Testing the textbook uncertainty estimate for a Coulomb-plus-quadratic potential in three dimensions

(a) A particle in three dimensions has H = −∇² + V with V = r²/4 − 10/r (ħ²/2m = 1). E₀ is its lowest energy. The kinetic energy here is at least (9/4)/⟨r²⟩. Let C be the minimum over s > 0 of F = 9/(4s²) + V(s). Prove or refute the claim E₀ ≥ C.
(b) E₀ is its lowest energy with angular momentum ℓ = 2. The kinetic energy here is at least (49/4)/⟨r²⟩. Let C be the minimum over s > 0 of F = 49/(4s²) + V(s). The rest is as in (a).
(c) E₀ is its lowest energy with angular momentum ℓ = 3. The kinetic energy here is at least (81/4)/⟨r²⟩. Let C be the minimum over s > 0 of F = 81/(4s²) + V(s). The rest is as in (a).

Bounds, including those on C, are rounded outwards (lower ones down, upper ones up). Gaps and percentages come from the rounded numbers as printed.

(a) The ground state has no node, so work among radial states. Here ∇²ψ = ψ″ + 2ψ′/r, with weight r².

Jensen's inequality would settle it if V were convex in r², but −10/r is concave in it. Here F = s²/4 − 10/s + 9/(4s²), and
  s²(F + 100/9) = s⁴/4 + 100s²/9 − 10s + 9/4 = (100/9)(s − 9/20)² + s⁴/4 ≥ 0
while F(1/2) = 1/16 − 20 + 9 = −175/16 = −10.9375. So C is at most that, and at least −100/9 > −11.1112.

The state ψ = e^(−ar) has ⟨rⁿ⁺¹⟩/⟨rⁿ⟩ = (n + 3)/(2a), and kinetic energy a². So ⟨H⟩ = a² + 3/(4a²) − 10a, which has a minimum near a = 5.01, and a = 5 gives E₀ ≤ 25 + 3/100 − 50 = −2497/100 = −24.97. That is less than C, so the claim is false.

A valid lower bound. For real W(r), integrating ‖ψ′ + Wψ‖² by parts gives H = A†A + U, with A = d/dr + W and U = V + div W − W², where div W = W′ + 2W/r (it is enough to treat ψ that vanish near r = 0). As A†A ≥ 0, E₀ ≥ inf U, and a number lies under U if the difference can be written with no negative term. With W = br + a, U = (1/4 − b²)r² − 2abr + 3b − a² + (2a − 10)/r, and inf U is largest near a = 5.00 and b = 0.0150. For W = r/75 + 5,
  div W = 1/25 + 10/r and W² = r²/5625 + 2r/15 + 25
  U = 5621r²/22500 − 2r/15 − 624/25
  U + 12489/500 = 5621r²/22500 − 2r/15 + 9/500 = (20/81)(r − 27/100)² + 589r²/202500 ≥ 0
so E₀ ≥ −12489/500 = −24.978.

So −24.9780 ≤ E₀ ≤ −24.9700, a gap of 0.032% of the kinetic energy (25.1). Numerically (uncertified) E₀ ≈ −24.97006. On the same scale the lower bound misses it by 0.032%, and the upper by 0.00024%. C ≈ −11.06071 lies above the numerical E₀ by 55% of that scale.

(b) Writing ψ = r²Yf(r), with Y a spherical harmonic, makes f a radial function in 7 dimensions, with ∇²f = f″ + 6f′/r and weight r⁶.

Jensen's inequality would settle it if V were convex in r², but −10/r is concave in it. Here F = s²/4 − 10/s + 49/(4s²), and
  s²(F + 1) = s⁴/4 + s² − 10s + 49/4 = s(s − 2)²(s/4 + 1) + 4(s − 7/4)² ≥ 0
while F(2) = 1 − 5 + 49/16 = −15/16 < −0.937. So C is at most that, and at least −1.

The state f = e^(−ar) has ⟨rⁿ⁺¹⟩/⟨rⁿ⟩ = (n + 7)/(2a), and kinetic energy a². So ⟨H⟩ = a² + 7/(2a²) − 10a/3, which has a minimum near a = 2.06, and a = 2 gives E₀ ≤ 4 + 7/8 − 20/3 = −43/24 < −1.791. That is less than C, so the claim is false.

A valid lower bound. For real W(r), integrating ‖f′ + Wf‖² by parts gives H = A†A + U, with A = d/dr + W and U = V + div W − W², where div W = W′ + 6W/r (it is enough to treat f that vanish near r = 0). With W = br + a, U = (1/4 − b²)r² − 2abr + 7b − a² + (6a − 10)/r, and inf U is largest near a = 1.67 and b = 0.212. For W = r/5 + 5/3,
  div W = 7/5 + 10/r and W² = r²/25 + 2r/3 + 25/9
  U = 21r²/100 − 2r/3 − 62/45
  U + 86/45 = 21r²/100 − 2r/3 + 8/15 = (5/24)(r − 8/5)² + r²/600 ≥ 0
so E₀ ≥ −86/45 > −1.912.

So −1.912 ≤ E₀ ≤ −1.791, a gap of 2.9% of the kinetic energy (4.17). Numerically (uncertified) E₀ ≈ −1.8344. On the same scale the lower bound misses it by 1.9%, and the upper by 1.0%. C ≈ −0.9706 lies above the numerical E₀ by 21% of that scale.

(c) Writing ψ = r³Yf(r), with Y a spherical harmonic, makes f a radial function in 9 dimensions, with ∇²f = f″ + 8f′/r and weight r⁸.

Jensen's inequality would settle it if V were convex in r², but −10/r is concave in it. Here F = s²/4 − 10/s + 81/(4s²), and
  s²(F − 23/30) = s⁴/4 − 23s²/30 − 10s + 81/4 = (s − 5/2)²(s²/4 + 5s/4 + 27/80) + (43/12)(s − 9/4)² ≥ 0
while F(5/2) = 25/16 − 4 + 81/25 = 321/400 < 0.803. So C is at most that, and at least 23/30 > 0.766.

Take f = φ = r² e^(−3r), so that f′/φ = 2/r − 3. Averaging over the normalized φ², ⟨rⁿ⁺¹⟩/⟨rⁿ⟩ = (n + 13)/6, so ⟨1/r²⟩ = 3/11, ⟨1/r⟩ = 1/2 and ⟨r²⟩ = 91/18. Then
  kinetic = ⟨9 − 12/r + 4/r²⟩ = 9 − 6 + 12/11 = 45/11
  potential = ⟨r²/4 − 10/r⟩ = 91/72 − 5 = −269/72
and E₀ ≤ 45/11 − 269/72 = 281/792 < 0.355. That is less than C, so the claim is false.

A valid lower bound. For real W(r), integrating ‖f′ + Wf‖² by parts gives H = A†A + U, with A = d/dr + W and U = V + div W − W², where div W = W′ + 8W/r (it is enough to treat f that vanish near r = 0). With W = kr + b + a/r, U = (1/4 − k²)r² − 2bkr − 2ak − b² + 9k + (−2ab + 8b − 10)/r + (7a − a²)/r², and inf U is largest near a = 0.199, b = 0.935 and k = 0.400. For W = 2r/5 + 14/15 + 1/(5r),
  div W = 18/5 + 112/(15r) + 7/(5r²) and W² = 4r²/25 + 56r/75 + 232/225 + 28/(75r) + 1/(25r²)
  U = 9r²/100 − 56r/75 + 578/225 − 218/(75r) + 34/(25r²)
  r²(U − 127/400) = 9r⁴/100 − 56r³/75 + 1621r²/720 − 218r/75 + 34/25 = (9/100)(r² − 112r/27 + 31/8)² + (17/3240)(r − 108/85)² + 67/544000 ≥ 0
so E₀ ≥ 127/400 > 0.317.

So 0.317 ≤ E₀ ≤ 0.355, a gap of 1.0% of the kinetic energy (3.78). Numerically (uncertified) E₀ ≈ 0.3248. On the same scale the lower bound misses it by 0.21%, and the upper by 0.80%. C ≈ 0.7890 lies above the numerical E₀ by 12% of that scale.